Temple and Schur bounds for V₅ as a triangular bipyramid

Sites 1, 2, 3 are V⁴⁺ (s = 1/2); sites 4, 5 are V³⁺ (s = 1). H = Σ J Sᵢ·Sⱼ over 9 bonds (model values, cm⁻¹):
J = 25 on 1–4
J = 20 on 1–2, 1–3, 2–3, 2–4, 2–5, 3–4, 3–5
J = 15 on 1–5
Bound E(S), the lowest energy of total spin S, and find the ground state's spin.

Bounds are rounded outwards (lower ones down, upper ones up), and the terms of Schur's sum are rounded up. Errors and differences come from the printed numbers.

With S(…) summing spins, H is H₀ = 15 S₁·S(4,5) + 20 S(1,4,5)·S₃ + 20 S(1,3,4,5)·S₂ plus V = 10 S₁·S₄. If S(4,5), S(1,4,5) and S(1,3,4,5) have spins a, b and c, H₀ has Kambe's levels ε = −7.5 a(a+1) − 2.5 b(b+1) + 10 S(S+1) − 20.625. Also 10 S₁·S₄ ≥ −10×(1/2)×(1 + 1) = −10.

By Weyl, a sector's nth level is at least its nth ε − 10; ρ is this bound for n = 2. Its first Kambe state has ⟨H⟩ = η ≥ E, where each bond of V adds J × projection factors × the dot product of the groups it joins. V's squared elements w to other states follow from 6j symbols, and only nonzero ones are listed. Temple gives E ≥ η − Σw/(ρ − η) if η < ρ. The Schur complement gives E ≥ L if L < ρ and Σ w/(ε − 10 − L) ≤ η − L.

S = 1/2, 6 multiplets: (a, b, c) = (2, 3/2, 1) at ε = −67.5, (1, 3/2, 1) at −37.5, (1, 1/2, 0) at −30, (1, 1/2, 1) at −30, …
  η = −67.5 + 10×(1/2)×(−3/2) = −75, and ρ = −47.5.
  To (1, 3/2, 1) at −37.5: w = 10²×5/16 = 31.25
  Temple: E ≥ −75 − 31.25/27.5 ≥ −76.137.
  Schur: L = −76.093 works, as 31.25/28.593 ≤ 1.093 ≤ 1.093.

S = 3/2, 7 multiplets: (a, b, c) = (2, 5/2, 2) at ε = −50, (2, 3/2, 1) at −37.5, (2, 3/2, 2) at −37.5, (1, 3/2, 1) at −7.5, …
  η = −50 + 10×(1/2) = −45, and ρ = −47.5.
  Every w vanishes, so η is a level, but only E ≥ ρ follows.

Diagonalization certifies −75.76656 ≤ E(1/2) ≤ −75.76655. Errors from that upper end, relative to η − E ≈ −75 + 75.76655 = 0.76655, with Schur and Ritz keeping the lowest Kambe states exactly:
  Weyl: ≥ −77.5 (226%)
  Temple: ≥ −76.137 (48%)
  1 state: ≥ −76.093 (43%), ≤ −75 (100%)
  2 states: ≥ −75.76656 (<0.01%), ≤ −75.76655 (<0.01%)
Second-order perturbation theory, −75 − 31.25/30 ≈ −76.042, is too low by 36% of η − E.

For other spins Weyl gives E(5/2) ≥ −10 from (2, 5/2, 2), E(7/2) ≥ 60 from (2, 5/2, 3). So S = 1/2 is lowest, by between −47.5 + 75.76655 = 28.26655 and −45 + 75.76656 = 30.76656 cm⁻¹.